Two qubits with XX coupling, and one mode with transverse coupling

With Pauli matrices X, Y, Z and an untruncated oscillator a, in units of a's quantum,
H = 0.25(Z₁ + Z₂) − 0.5X₁X₂ + a†a + 0.8(X₁ + X₂)(a + a†).
Bound the ground energy E from below, by sums of squares and by constraints on the ground state's moments.

Bounds are rounded outwards (lower ones down, upper ones up). Gaps and percentages come from the printed numbers, unless stated otherwise.

H is real and commutes with Z₁Z₂(−1)^(a†a) and the relabelling (2 → 1, 1 → 2). A Ritz state with up to 20 quanta gives E ≤ −3.082289, which is S ≈ 2.38 below the uncoupled level at −0.707. Dropping the square A†A with A = 0.8(X₁ + X₂) + a leaves −1.28 + 0.25(Z₁ + Z₂) − 1.78X₁X₂, so E ≥ −3.1289, a gap of 0.020 S.

Any other squares A†A may be dropped too, if what remains acts on the qubits alone. Letting A combine a, a† and qubit operators of the same symmetry gives −3.0927, closing 78% of that gap. Further terms in A, the best pair first, with the runners-up in brackets:
X₁X₂a and X₁X₂a†: −3.0843, 96% closed (in their place, the pair with Z₁Z₂a would reach about −3.0878 and that with Y₁Y₂a −3.0879).

Allowing every A that is linear in the oscillator is the same as minimizing ⟨H⟩ over moments of degree 2 with all ⟨A†A⟩ ≥ 0, and gives −3.0843. An eigenstate also has ⟨[H, O]⟩ = 0, which that optimum violates. Of the most violated cases, these four gain most, with shares from unrounded bounds:
[H, X₁Z₂a] = −0.8Z₂ − 0.8iX₁Y₂ + iY₂a − X₁Z₂a + 0.5iY₁Z₂a − 1.6i(X₁Y₂a² + X₁Y₂a†a) has the mean −0.11. Imposed alone, it closes 33% of what is left.
[H, iY₁a] = −0.8Z₁ − 0.8iY₁X₂ + 0.5X₁a − iY₁a + Z₁X₂a − 1.6(Z₁a² + Z₁a†a) has the mean 0.11. Imposed alone, it closes 9.9% of what is left.
[H, X₁X₂a²] = −1.6(X₁a + X₂a) − 2X₁X₂a² + 0.5i(X₁Y₂a² + Y₁X₂a²) has the mean 0.038. Imposed alone, it closes 3.3% of what is left.
[H, X₁a] = −0.8 − 0.8X₁X₂ − X₁a + 0.5iY₁a has the mean −4.8e-4. Imposed alone, it closes under 1% of what is left.
A ground state has ⟨O†[H, O]⟩ ≥ 0 as well, since O cannot lower its energy. One case limits the fourth moment:
O = a²: ⟨1.6(X₁a†²a + X₂a†²a) + 2a†²a²⟩ ≤ 0.

In the table O runs over the products whose commutator fits the degree, and ⟨Oᵢ†[H, Oⱼ]⟩ is a positive matrix.
constraints | moments | lower bound | gap/S | time
degree 2: squares | 19 | −3.0843 | 8.4e-4 | 10 ms
and [H, O] | 19 | −3.08298 | 2.9e-4 | 20 ms
and O†[H, O] | 19 | −3.08255 | 1.1e-4 | 30 ms
degree 4: squares alone | 44 | −3.0843 | 8.4e-4 | 30 ms
and O†[H, O] for O = a² | 44 | −3.08308 | 3.3e-4 | 30 ms
and [H, O] | 44 | −3.08263 | 1.4e-4 | 40 ms
and O†[H, O] | 44 | −3.082307* | 7.6e-6 | 0.1 s
*Proved, but the solver was too inaccurate to tell whether these constraints give more.
Squares of degree 4 alone gain nothing, as their quartic terms cannot cancel. The solver's residuals are bounded with the ground state's ‖aᵏψ‖ ≤ 1.6ᵏ, which follows from taking those powers for O. Maximizing ⟨H⟩ under the last row's constraints gives E ≤ −3.08186 with no trial state.

With ⟨H⟩ held below the Ritz bound, the sixth row encloses these moments of the equal mixture of ground states:
moment | first row's optimum (uncertified) | proved
⟨Z₁⟩ | −0.097 | [−0.093, −0.089]
⟨X₁X₂⟩ | 0.991 | [0.9905, 0.9915]
⟨X₁a⟩ | −1.585 | [−1.587, −1.583]
⟨a²⟩ | 2.536 | [2.533, 2.539]
⟨a†a⟩ | 2.532 | [2.526, 2.536]